Error bounds on the P–H midpoint density in trans-diphosphene

trans-Diphosphene, HPPH, is a chain H–P–P–H with dihedral angle τ (0° is cis), with its middle bond along z, lying in the yz plane when planar. It has P–H = 1.44 Å, P–P = 2.04 Å, ∠HPP = 94° and τ = 180°. Ĥ is the Coulomb Hamiltonian of 10 electrons (22 more are frozen) in 9 orbitals: 5bu² 6bu² 6ag² 7ag² 2au² of Hartree–Fock (RHF) in cc-pVDZ, and the span of their 4 most occupied MP2 natural virtuals. Its rounded integrals define a finite-basis problem, not the continuum one. Energies are in mEh, with totals counted from E(RHF) = −682.612 Eh. The Fock levels are 5bu −715 (68% on P), 6bu −489 (82% on P), 6ag −477 (59% on P), 7ag −366 (92% on P), 2au −352 (100% on P), 2bg 57 (100% on P), 7bu 267 (91% on P), 8ag 327 (64% on P) and 8bu 405. Percentages are uncertified weights of orbitals on sets of like atoms and, below, of vectors in excitations i → a of the RHF determinant (only the largest are listed).

ψ is the lowest of 1402 ¹Ag states (in C₂h), and A is the P–H midpoint density, the density of all electrons halfway between those nuclei, averaged over the 2 such bonds (in a₀⁻³). Operators are projected on these states. Enclose ⟨A⟩ in ψ from the means E, a and standard deviations σ, Δ of Ĥ, A in trial states φ: Ritz vectors in the Hartree–Fock determinant's Krylov spaces. A sharp floor under the second level may be used. Bounds are rounded outwards. Widths are taken from the printed bounds; other table entries, intermediate steps and diagnostics use unrounded values.

As an exception, ratios quoted in the text come from the printed numbers. Bounds on sin θ are rounded up, and the worst-case cos θ down.

The one-electron matrix of A has the rounded eigenvalues 0 (×7), 0.0238, 0.0362, and the frozen electrons add 0.0370. Filling the unrounded ones from either end with 5 pairs gives A₋ = 0.037 ≤ A ≤ A₊ = 0.158. Shell by shell, RHF gives 0.03704 (frozen electrons) + 2×0.02959 (5bu) + 2×0.00600 (6bu) + 2×0.01870 (6ag) + 2×0.00243 (7ag) ≈ 0.1505. The determinant's Δ² = 2×0.00705² (6ag → 8ag) + 2×0.00412² (5bu → 7bu) + 2×0.00254² (7ag → 8ag) + 2×0.00186² (6bu → 7bu) + 2×0.00112² (5bu → 8bu) + … ≈ 0.0125², and its σ² = 274² is 12% 2au² → 2bg², 11% 7ag 2au → 2bg 7bu and 6.0% 6ag 7ag → 7bu 8bu. The second ¹Ag level (86% 7ag² → 2bg²), rounded down, is β = 253. A verified Cholesky factorization of Ĥ − β plus a rank-one term proves that only ψ lies below it (this step needs the whole matrix, and is not timed below).

Write ψ = φ cos θ + χ sin θ, with χ ⊥ φ. Any admixture of levels above β adds to the spread of φ's energy, so (Temple, Eckart) tan θ ≤ σ/(β − E), which for Krylov 2 is 114.8/(253 + 63.2): at worst, sin θ = 0.342 and cos θ = 0.9396. If B ⪰ 0 has mean b in φ, Cauchy–Schwarz gives ⟨B⟩ ≥ ⟨ψ|B|φ⟩²/b ≥ (b cos θ − Δ sin θ)²/b for a positive bracket (Weinhold). Here a = 0.1496 and Δ = 0.01370. For B = A − 0.037 the bracket is 0.1126×0.9396 − 0.01370×0.342 = 0.1011, so ⟨A⟩ ≥ 0.037 + 0.1011²/0.1126 ≈ 0.127. For B = 0.158 − A the bracket is 0.0084×0.9396 − 0.01370×0.342 = 0.0032, so ⟨A⟩ ≤ 0.158 − 0.0032²/0.0084 ≈ 0.157.

The same steps for each trial state, with the milliseconds taken to find it, give:
φ | dimension | ms | E | σ | a | Δ | sin θ ≤ | lower | upper
RHF | 1 | <0.1 | 0.0 | 274 | 0.1505 | 0.0125 | 0.735 | 0.077 | A₊
Krylov 2 | 2 | 2 | −63.2 | 115 | 0.1496 | 0.0137 | 0.342 | 0.127 | 0.157
Krylov 4 | 4 | 3 | −73.7 | 41.6 | 0.1496 | 0.0136 | 0.127 | 0.1444 | 0.1528
Krylov 6 | 6 | 5 | −75.0 | 16.6 | 0.1497 | 0.0136 | 0.0507 | 0.1479 | 0.1510
Krylov 8 | 8 | 6 | −75.2 | 4.76 | 0.14964 | 0.0136 | 0.0145 | 0.14922 | 0.15004
Krylov 12 | 12 | 9 | −75.2 | 0.425 | 0.149630 | 0.0136 | 0.00130 | 0.149594 | 0.149666
Krylov 16 | 16 | 11 | −75.2 | 0.0441 | 0.1496304 | 0.0136 | 0.000135 | 0.1496267 | 0.1496341

The RHF value, 0.150479601, is first excluded by Krylov 8, and Krylov 16 proves that correlation in this space lowers ⟨A⟩ by 0.0008455 to 0.0008530 a₀⁻³. The width at Krylov 16 is 0.87% of 0.000849, the distance from RHF's 0.150480 to the uncertified true 0.149631.

Diagonalization (uncertified) gives E₀ = −75.24 and ⟨A⟩ = 0.1496307, and locates the slack. For some of the trial states, the table compares the bound on sin θ that an exact E₀ would allow with the true value, and then shows what the error χ is made of and how much it changes ⟨A⟩:
φ | E − E₀ | Eckart's √((E − E₀)/(β − E₀)) | true sin θ | χ | unsigned cosine of χ and (A − a)φ | linear term, sin 2θ ⟨χ, Aφ⟩ | ⟨A⟩ − a
Krylov 2 | 12 | 0.20 | 0.14 | 75% doubles | 0.024 | 8.9×10⁻⁵ | −1.2×10⁻⁵
Krylov 4 | 1.6 | 0.070 | 0.055 | 83% doubles | 0.033 | 4.9×10⁻⁵ | 3.6×10⁻⁵
Krylov 6 | 0.21 | 0.026 | 0.018 | 79% doubles | 0.036 | −1.7×10⁻⁵ | −2.0×10⁻⁵
Krylov 8 | 0.015 | 0.0069 | 0.0044 | 64% doubles | 0.077 | −9.3×10⁻⁶ | −9.5×10⁻⁶
Krylov 12 | 0.00016 | 0.00069 | 0.00050 | 48% singles | 0.054 | 7.3×10⁻⁷ | 7.3×10⁻⁷

At Krylov 4, the bound on sin θ is 2.3 times the truth: it allows for an error only 328 above E₀, while the root-mean-square excitation is 761. For Krylov 4, (A − a)φ is 78% singles and χ mainly doubles, and taking the two as parallel overstates the linear term 30-fold.

With Krylov 16's sin θ ≤ 0.000135, other observables are bounded too:
observable | range | RHF | a | Δ | lower | upper
electron repulsion, Σ1/r_ij over pairs of the 10 active electrons (in Eh) | [12.5, 16.01] | 13.0218 | 12.92125 | 0.377 | 12.92114 | 12.92136
number of promoted electrons, the total occupation of the orbitals that RHF leaves empty | [0, 8] | 0 | 0.17539 | 0.582 | 0.17523 | 0.17555

Varying P–P, with new orbitals, Krylov 16 gives:
P–P | β − E | σ | sin θ ≤ | range | a | Δ | lower | upper
1.80 Å | 381 | 0.0266 | 6.99×10⁻⁵ | [0.033, 0.156] | 0.1481290 | 0.0140 | 0.1481270 | 0.1481310
2.04 Å | 328 | 0.0441 | 0.000135 | [0.037, 0.158] | 0.1496304 | 0.0136 | 0.1496267 | 0.1496341
2.40 Å | 232 | 0.249 | 0.00108 | [0.043, 0.158] | 0.151494 | 0.0115 | 0.151469 | 0.151519
2.80 Å | 148 | 1.36 | 0.00921 | [0.048, 0.167] | 0.15321 | 0.0185 | 0.15286 | 0.15356
3.30 Å | 105 | 5.39 | 0.0513 | [0.052, 0.174] | 0.1540 | 0.0230 | 0.1513 | 0.1564

So ⟨A⟩ rises at each step up to 2.80 Å.